Classical spins with Kitaev and off-diagonal terms on the lattice of corner-sharing octahedra, with J₁, K₁, Γ₁ and J₂

The infinite lattice of corner-sharing octahedra consists of the integer points (x, y, z) with exactly one odd coordinate, with metric R² = x² + y² + z². Each site has a classical unit vector S in three dimensions, and each pair of class 1 has the energy J₁ S·S′ + K₁ S_γS′_γ − Γ₁ n_αn_β(S_αS′_β + S_βS′_α) and each pair of class 2 has the energy J₂ S·S′. For the separation (x, y, z) from S to S′, n is the shortest integer vector along it, γ is the axis on which n vanishes, and α, β are the axes on which n is not zero.

class | R² | example | pairs per site
1 | 2 | (1,0,0) to (0,1,0) | 4
2 | 4 | (0,1,0) to (2,1,0), ends share 2 class-1 neighbours | 2

Bound the ground-state energy per site, E₀, for (J₁, K₁, Γ₁, J₂) = (−5, 5, 6, −1), (5, −2, −6, −2), (−6, −1, −4, 3) and (1, 6, 5, 1).

Decimal bounds are rounded outwards (lower ones down, upper ones up). Gaps come from the printed bounds.

The Luttinger–Tisza method relaxes |S| = 1 on every site to ⟨|S|²⟩ = 1 on average. The energy is then a quadratic form in Fourier modes, so E₀ ≥ min λ(k), where λ is the lowest eigenvalue of Λ = ½ Σ M e^(ik·r), summed over the separations r from one sublattice to another, with M the matrix of a bond S·MS′. Here k·r = ux + vy + wz, and the sublattices are those of (0,0,1), (0,1,0) and (1,0,0). The nonzero upper entries are
Λ(1x,1x) = Λ(1y,1y) = Λ(1z,1z) = J₂(cos 2u + cos 2v)
Λ(1x,2x) = 2J₁ cos v cos w + 2K₁ cos v cos w
Λ(1x,3x) = Λ(1z,3z) = 2J₁ cos u cos w
Λ(1x,3z) = Λ(1z,3x) = 2Γ₁ sin u sin w
Λ(1y,2y) = Λ(1z,2z) = 2J₁ cos v cos w
Λ(1y,2z) = Λ(1z,2y) = 2Γ₁ sin v sin w
Λ(1y,3y) = 2J₁ cos u cos w + 2K₁ cos u cos w
Λ(2x,2x) = Λ(2y,2y) = Λ(2z,2z) = J₂(cos 2u + cos 2w)
Λ(2x,3x) = Λ(2y,3y) = 2J₁ cos u cos v
Λ(2x,3y) = Λ(2y,3x) = 2Γ₁ sin u sin v
Λ(2z,3z) = 2J₁ cos u cos v + 2K₁ cos u cos v
Λ(3x,3x) = Λ(3y,3y) = Λ(3z,3z) = J₂(cos 2v + cos 2w)

Symmetric points of the zone, with some exact eigenvalues, are:
k₁ = (0°, 0°, 0°): 2J₂ − 2J₁ − 2K₁ (×3), and six more
k₂ = (90°, 0°, 0°): −2J₁ − 2K₁, −2J₁ (×2), 2J₁ (×2), 2J₂ (×3), 2J₁ + 2K₁
k₃ = (90°, 90°, 0°): −2J₂ (×3), −2Γ₁ (×2), 0 (×2), 2Γ₁ (×2)
k₄ = (90°, 90°, 90°): −2Γ₁ − 2J₂ (×5), 2Γ₁ − 2J₂ (×3), 4Γ₁ − 2J₂

For (−5, 5, 6, −1), the largest singular value of M is 11 in class 1 and 1 in class 2, so term by term E₀ ≥ −4·11 − 2·1 = −46.
In floating point, λ = −16.1421, −10, −12, −10 at the symmetric points. The least found is −16.1421, at k₁. A grid of N steps along each reciprocal period misses at most B(2π/N)²/8, where B sums bounds on Λ's second derivatives in those phases. With B = 33, the grids N = 8, 64, 8192 (refined only where needed, in interval arithmetic) each have the least λ = −16.1421, and so prove E₀ ≥ −18.7, −16.182, −16.1422, in 2 s.
Noncoplanar spins with periods (2,0,0), (0,2,0), (0,0,2), pointing along [707,500,500] at (1,0,0); [500,707,500] at (0,1,0); [500,500,707] at (0,0,1), have energies per site, coupling by coupling, of (−19.1429, 5.0008, 0, −2) and E ≤ −16.1421. So −16.1422 ≤ E₀ ≤ −16.1421. Relative to the size of the upper bound, the gaps were 185% (terms) and 0.00062% (Luttinger–Tisza, all from the grid and rounding).

For (5, −2, −6, −2), the largest singular value of M is 11 in class 1 and 2 in class 2, so term by term E₀ ≥ −4·11 − 2·2 = −48.
Here λ = −15.4568, −10, −12, −20 at the symmetric points. The least found is −20, at k₄. With B = 33, the grids N = 8, 64, 8192 each have the least λ = −20, and so prove E₀ ≥ −22.6, −20.040, −20.0001, in 0.5 s.
Noncoplanar spins with periods (2,2,0), (2,0,2), (0,2,2), pointing along [−1,0,0] at (1,0,0); [0,−1,0] at (0,1,0); [0,0,−1] at (0,0,1); [1,0,0] at (3,0,0); [0,1,0] at (2,1,0); [0,0,1] at (2,0,1), have energies (0, 0, −24, 4) and E = −20. So −20.0001 ≤ E₀ ≤ −20. The gaps were 140% (terms) and 0.00050% (Luttinger–Tisza, all from the grid and rounding).

For (−6, −1, −4, 3), the largest singular value of M is 10 in class 1 and 3 in class 2, so term by term E₀ ≥ −4·10 − 2·3 = −46.
Here λ = −19.3576, −14, −8, −22 at the symmetric points. The least found is −22, at k₄. With B = 30, the grids N = 8, 64, 8192 each have the least λ = −22, and so prove E₀ ≥ −24.4, −22.037, −22.0001, in 0.3 s.
Noncoplanar spins with periods (2,2,0), (2,0,2), (0,2,2), pointing along [−1,0,0] at (1,0,0); [0,−1,0] at (0,1,0); [0,0,−1] at (0,0,1); [1,0,0] at (3,0,0); [0,1,0] at (2,1,0); [0,0,1] at (2,0,1), have energies (0, 0, −16, −6) and E = −22. So −22.0001 ≤ E₀ ≤ −22. The gaps were 109% (terms) and 0.00045% (Luttinger–Tisza, all from the grid and rounding).

For (1, 6, 5, 1), the largest singular value of M is 7 in class 1 and 1 in class 2, so term by term E₀ ≥ −4·7 − 2·1 = −30.
Here λ = −12, −14, −10, −12 at the symmetric points. The least found is −14, at k₂. With B = 39/2, the grids N = 8, 64, 8192 each have the least λ = −14, and so prove E₀ ≥ −15.6, −14.024, −14.0001, in 2 s.
Noncoplanar spins, optimized in the 24-site cell with periods (4,0,0), (0,4,0), (0,0,4) (directions not listed), have energies (−2, −12, 0, 0) and E = −14. So −14.0001 ≤ E₀ ≤ −14. The gaps were 114% (terms) and 0.00071% (Luttinger–Tisza, all from the grid and rounding).